An organic radical with 17 nuclei, in a field

An electron spin 1/2 has H = 700 Sᶻ + Σ A S·I (model values, MHz) with 4 × ¹⁹F (I = 1/2, A = 50), 6 × ¹H (I = 1/2, A = 15), 4 × ¹⁴N (I = 1, A = 6) and 3 × ¹⁴N (I = 1, A = 3). Bound the lowest energy E at M = Sᶻ + Σ Iᶻ = −15/2, −1/2 and 13/2.

Bounds are rounded outwards (lower ones down, upper ones up), and the pieces' minima and the coefficients in Hψ/ψ are rounded down. Gains and percentages come from the printed bounds.

A star of bonds has no sign problem, so by Perron–Frobenius each group's total spin K is maximal in the lowest state, K = (2, 3, 4, 3). Give each a piece A S·K + βSᶻ − μm, with m = Sᶻ + Kᶻ. These sum to H − μM if Σβ = 700 + 3μ, and then E ≥ μM + the sum of their minima. Their lower Breit–Rabi levels are −A/4 − μm − ½√(A²(K+½)² + 2Aβm + β²), or AK/2 ± β/2 − μm in the stretched states m = ±(K+½). With μ = 0, β = (446, 155, 68, 31) gives E ≥ −277.756 − 101.738 − 46.802 − 20.348 = −446.644 at every M.

Barta's bound is E ≥ min Hψ/ψ for any ψ > 0, with the off-diagonal elements made negative. View a group as 2K qubits with n up, and take ψ = Π zⁿ. To the diagonal energy, flip-flops add −Σ|A|z(2K − n)/2 with the electron up, and −Σ|A|n/(2z) with it down.

M = −15/2. The basis state Sᶻ = −1/2, Kᶻ = (2, −2, −4, −3) gives E ≤ −(700 + 50×2 − 15×2 − 6×4 − 3×3)/2 = −368.5. With μ = −9 the minima are:
  A = 50, β = 424, at m = 3/2: −12.5 + 13.5 − ½√(125² + 63600 + 424²) ≥ −253.461
  A = 15, β = 220, at m = −5/2: −3.75 − 22.5 − ½√(52.5² − 16500 + 220²) ≥ −119.331
  A = 6, β = 27, at m = −9/2 (stretched): 12 − 13.5 − 40.5 ≥ −42.000
  A = 3, β = 2, at m = −7/2 (stretched): 4.5 − 1 − 31.5 ≥ −28.000
So E ≥ −253.461 − 119.331 − 42.000 − 28.000 + 67.5 = −375.292. With z = (5.49, 2.2, 0.379, 0.159), Hψ/ψ is at least:
  electron up, Σn = 4: −397.527 + 162.25n₁ + 24n₂ + 4.137n₃ + 1.738n₄, least at (0, 0, 0, 4): −390.575
  electron down, Σn = 5: −261 − 29.554n₁ − 10.91n₂ − 10.916n₃ − 10.934n₄, least at (4, 0, 0, 1): −390.15
So E ≥ −390.575 by Barta. Diagonalizing 90 states certifies [−372.6676, −372.6675], with ⟨Kᶻ⟩ ≈ (1.98, −1.99, −4.00, −3.00).

M = −1/2. The basis state Sᶻ = −1/2, Kᶻ = (2, 3, −2, −3) gives E ≤ −(700 + 50×2 + 15×3 − 6×2 − 3×3)/2 = −412. With μ = −3.5 the minima are:
  A = 50, β = 420, at m = 3/2: −12.5 + 5.25 − ½√(125² + 63000 + 420²) ≥ −259.750
  A = 15, β = 146, at m = 5/2: −3.75 + 8.75 − ½√(52.5² + 10950 + 146²) ≥ −88.572
  A = 6, β = 111, at m = −5/2: −1.5 − 8.75 − ½√(27² − 3330 + 111²) ≥ −59.546
  A = 3, β = 12.5, at m = −7/2 (stretched): 4.5 − 6.25 − 12.25 ≥ −14.000
So E ≥ −259.750 − 88.572 − 59.546 − 14.000 + 1.75 = −420.118. With z = (4.78, 4.78, 3.91, 1), Hψ/ψ is at least:
  electron up, Σn = 11: −534.94 + 144.5n₁ + 43.35n₂ + 14.73n₃ + 3n₄, least at (0, 0, 5, 6): −443.29
  electron down, Σn = 12: −261 − 30.231n₁ − 9.07n₂ − 3.768n₃ − 3n₄, least at (4, 6, 2, 0): −443.88
So E ≥ −443.88 by Barta. Diagonalizing 405 states certifies [−415.7430, −415.7429], with ⟨Kᶻ⟩ ≈ (1.99, 2.99, −1.99, −3.00).

M = 13/2. The basis state Sᶻ = −1/2, Kᶻ = (2, 3, 4, −2) gives E ≤ −(700 + 50×2 + 15×3 + 6×4 − 3×2)/2 = −431.5. With μ = −1.7 the minima are:
  A = 50, β = 435, at m = 3/2: −12.5 + 2.55 − ½√(125² + 65250 + 435²) ≥ −269.806
  A = 15, β = 149.9, at m = 5/2: −3.75 + 4.25 − ½√(52.5² + 11242.5 + 149.9²) ≥ −94.984
  A = 6, β = 65, at m = 7/2: −1.5 + 5.95 − ½√(27² + 2730 + 65²) ≥ −39.380
  A = 3, β = 45, at m = −5/2: −0.75 − 4.25 − ½√(10.5² − 675 + 45²) ≥ −24.107
So E ≥ −269.806 − 94.984 − 39.380 − 24.107 − 11.05 = −439.327. With z = (6, 11, 30, 61), Hψ/ψ is at least:
  electron up, Σn = 18: −2103 + 175n₁ + 90n₂ + 93n₃ + 93n₄, least at (0, 6, 8, 4): −447
  electron down, Σn = 19: −261 − 29.167n₁ − 8.182n₂ − 3.1n₃ − 1.525n₄, least at (4, 6, 8, 1): −453.085
So E ≥ −453.085 by Barta. Diagonalizing 135 states certifies [−434.9713, −434.9712], with ⟨Kᶻ⟩ ≈ (2.00, 3.00, 4.00, −2.00).

Each bound's distance from the upper end of E's enclosure, relative to that end's gain below the basis state. The last two bounds optimize a log ψ that is quadratic in the n's:
M | gain | pieces | Barta | quadratic, lower | quadratic, upper
−15/2 | 4.1675 | 63% | 430% | −373.93 (30%) | −372.6654 (0.050%)
−1/2 | 3.7429 | 117% | 752% | −416.75 (27%) | −415.7413 (0.043%)
13/2 | 3.4712 | 125% | 522% | −435.32 (10%) | −434.9712 (<0.01%)